Solvable potentials from below for a well with exponential walls

(a) A particle on the line has H = −d²/dx² + V with V = 2e^(−2x) − 9e^(−x) − 4e^x + e^(2x) (ħ²/2m = 1). E₀ < E₁ < … are its levels. Bound the first levels from below, each by its own solvable potential, and enclose the spacing E₁ − E₀.
(b) As in (a), with V = 2e^(−2x) − 9e^(−x) − 4e^x + 4e^(2x).

Bounds are rounded outwards (lower ones down, upper ones up). Percentages and bounds on E₁ − E₀ come from the rounded numbers as printed.

(a) Put y = e^(−x) > 0, so that y′ = −y and V = 2y² − 9y − 4/y + 1/y².

By the min–max principle, V ≥ V₀ + C everywhere puts each level at least C above the matching level of V₀. The best V₀ can differ for each n.

Level n = 0. The Morse potential V₀ = 25y²/16 − 127y/20 has levels eₙ = −(51/25 − n)² for n < 51/25, and a continuum from 0. Since
  y²(V − V₀ + 16/3) = 7y⁴/16 − 53y³/20 + 16y²/3 − 4y + 1 = (y − 12/5)²[(7/16)(y − 22/35)² + 1/2100] + 1/625 ≥ 0
min–max gives E₀ ≥ −2601/625 − 16/3 = −17803/1875.

Level n = 1. The Morse potential V₀ = 16y²/9 − 64y/9 has levels eₙ = −(13/6 − n)² for n < 13/6, and a continuum from 0. Since
  y²(V − V₀ + 5) = 2y⁴/9 − 17y³/9 + 5y² − 4y + 1 = (2/9)(y² − 17y/4 + 41/20)² + (3/40)(y − 23/27)² + 71/6075 ≥ 0
min–max gives E₁ ≥ −49/36 − 5 = −229/36.

Level n = 2. The Morse potential V₀ = 16y²/9 − 76y/9 has levels eₙ = −(8/3 − n)² for n < 8/3, and a continuum from 0. Since
  y²(V − V₀ + 22/5) = 2y⁴/9 − 5y³/9 + 22y²/5 − 4y + 1 = (2/9)y²(y − 5/4)² + 4(y − 1/2)² + 19y²/360 ≥ 0
min–max gives E₂ ≥ −4/9 − 22/5 = −218/45.

Upper bounds. The eigenvalues of H on any two-dimensional subspace, its Ritz values, lie above E₀ and E₁ in turn. Take φ = y^(5/2) e^(−2y) and the orthogonal χ = (y − 5/4)φ. Matrix elements are taken as (g, Hh) = ∫(g′h′ + Vgh). Averaging over the normalized φ², ⟨yⁿ⁺¹⟩/⟨yⁿ⟩ = (n + 5)/4, so ⟨1/y²⟩ = 4/3, ⟨1/y⟩ = 1, ⟨y⟩ = 5/4, ⟨y²⟩ = 15/8, ⟨y³⟩ = 105/32 and ⟨y⁴⟩ = 105/16. Then
  (φ, Hφ) = ⟨6y² − 19y + 25/4 − 4/y + 1/y²⟩ = 45/4 − 95/4 + 25/4 − 4 + 4/3 = −107/12
  (φ, Hχ) = ⟨6y³ − 57y²/2 + 65y/2 − 189/16 + 6/y − 5/(4y²)⟩ = 315/16 − 855/16 + 325/8 − 189/16 + 6 − 5/3 = −29/48
  (χ, Hχ) = ⟨6y⁴ − 38y³ + 593y²/8 − 889y/16 + 1329/64 − 35/(4y) + 25/(16y²)⟩ = 315/8 − 1995/16 + 8895/64 − 4445/64 + 1329/64 − 35/4 + 25/12 = −323/192
  ‖χ‖² = ⟨y² − 5y/2 + 25/16⟩ = 15/8 − 25/8 + 25/16 = 5/16
The Ritz values solve (E + 107/12)(E + 323/60) = 841/720, so E₀ ≤ −143/20 − √((53/30)² + 841/720) < −9.22 and E₁ ≤ −143/20 + √((53/30)² + 841/720) < −5.07.

So −9.50 ≤ E₀ ≤ −9.22 and −6.37 ≤ E₁ ≤ −5.07, which gives 2.85 ≤ E₁ − E₀ ≤ 4.43. Numerically (not certified) the levels are −9.361, −5.495 and −0.992, so the lower bounds −9.50, −6.37 and −4.85 miss by 3.6%, 23% and 100% of the first spacing.

(b) Put y = e^(−x) > 0, so that y′ = −y and V = 2y² − 9y − 4/y + 4/y².

Level n = 0. The Morse potential V₀ = 49y²/25 − 224y/25 has levels eₙ = −(27/10 − n)² for n < 27/10, and a continuum from 0. Since
  y²(V − V₀ + 47/50) = y⁴/25 − y³/25 + 47y²/50 − 4y + 4 = (y − 2)²(y²/25 + 3y/25 + 7/25) + (49/50)(y − 12/7)² ≥ 0
min–max gives E₀ ≥ −729/100 − 47/50 = −823/100.

Level n = 1. The Morse potential V₀ = 49y²/25 − 49y/5 has levels eₙ = −(3 − n)² for n < 3, and a continuum from 0. Since
  y²(V − V₀ − 1/5) = y⁴/25 + 4y³/5 − y²/5 − 4y + 4 = (y − 4/3)²(y²/25 + 68y/75 + 161/75) + 76y/675 + 124/675 ≥ 0
min–max gives E₁ ≥ −4 + 1/5 = −19/5.

Level n = 2. The Morse potential V₀ = 16y²/9 − 100y/9 has levels eₙ = −(11/3 − n)² for n < 11/3, and a continuum from 0. Since
  y²(V − V₀ − 13/6) = 2y⁴/9 + 19y³/9 − 13y²/6 − 4y + 4 = (y − 1)²(2y²/9 + 23y/9 + 47/54) + (50/27)(y − 13/10)² ≥ 0
min–max gives E₂ ≥ −25/9 + 13/6 = −11/18.

Upper bounds. Take φ = y^(7/2) e^(−2y) and the orthogonal χ = (y − 7/4)φ. Averaging over the normalized φ², ⟨yⁿ⁺¹⟩/⟨yⁿ⟩ = (n + 7)/4, so ⟨1/y²⟩ = 8/15, ⟨1/y⟩ = 2/3, ⟨y⟩ = 7/4, ⟨y²⟩ = 7/2, ⟨y³⟩ = 63/8 and ⟨y⁴⟩ = 315/16. Then
  (φ, Hφ) = ⟨6y² − 23y + 49/4 − 4/y + 4/y²⟩ = 21 − 161/4 + 49/4 − 8/3 + 32/15 = −113/15
  (φ, Hχ) = ⟨6y³ − 71y²/2 + 56y − 407/16 + 11/y − 7/y²⟩ = 189/4 − 497/4 + 98 − 407/16 + 22/3 − 56/15 = −67/80
  (χ, Hχ) = ⟨6y⁴ − 48y³ + 1009y²/8 − 2073y/16 + 3553/64 − 105/(4y) + 49/(4y²)⟩ = 945/8 − 378 + 7063/16 − 14511/64 + 3553/64 − 35/2 + 98/15 = −299/480
  ‖χ‖² = ⟨y² − 7y/2 + 49/16⟩ = 7/2 − 49/8 + 49/16 = 7/16
The Ritz values solve (E + 113/15)(E + 299/210) = 4489/2800, so E₀ ≤ −627/140 − √((1283/420)² + 4489/2800) < −7.78 and E₁ ≤ −627/140 + √((1283/420)² + 4489/2800) < −1.17.

So −8.23 ≤ E₀ ≤ −7.78 and −3.80 ≤ E₁ ≤ −1.17, which gives 3.98 ≤ E₁ − E₀ ≤ 7.06. Numerically (not certified) the levels are −7.851, −1.455 and 5.565, so the lower bounds −8.23, −3.80 and −0.62 miss by 5.9%, 37% and 97% of the first spacing.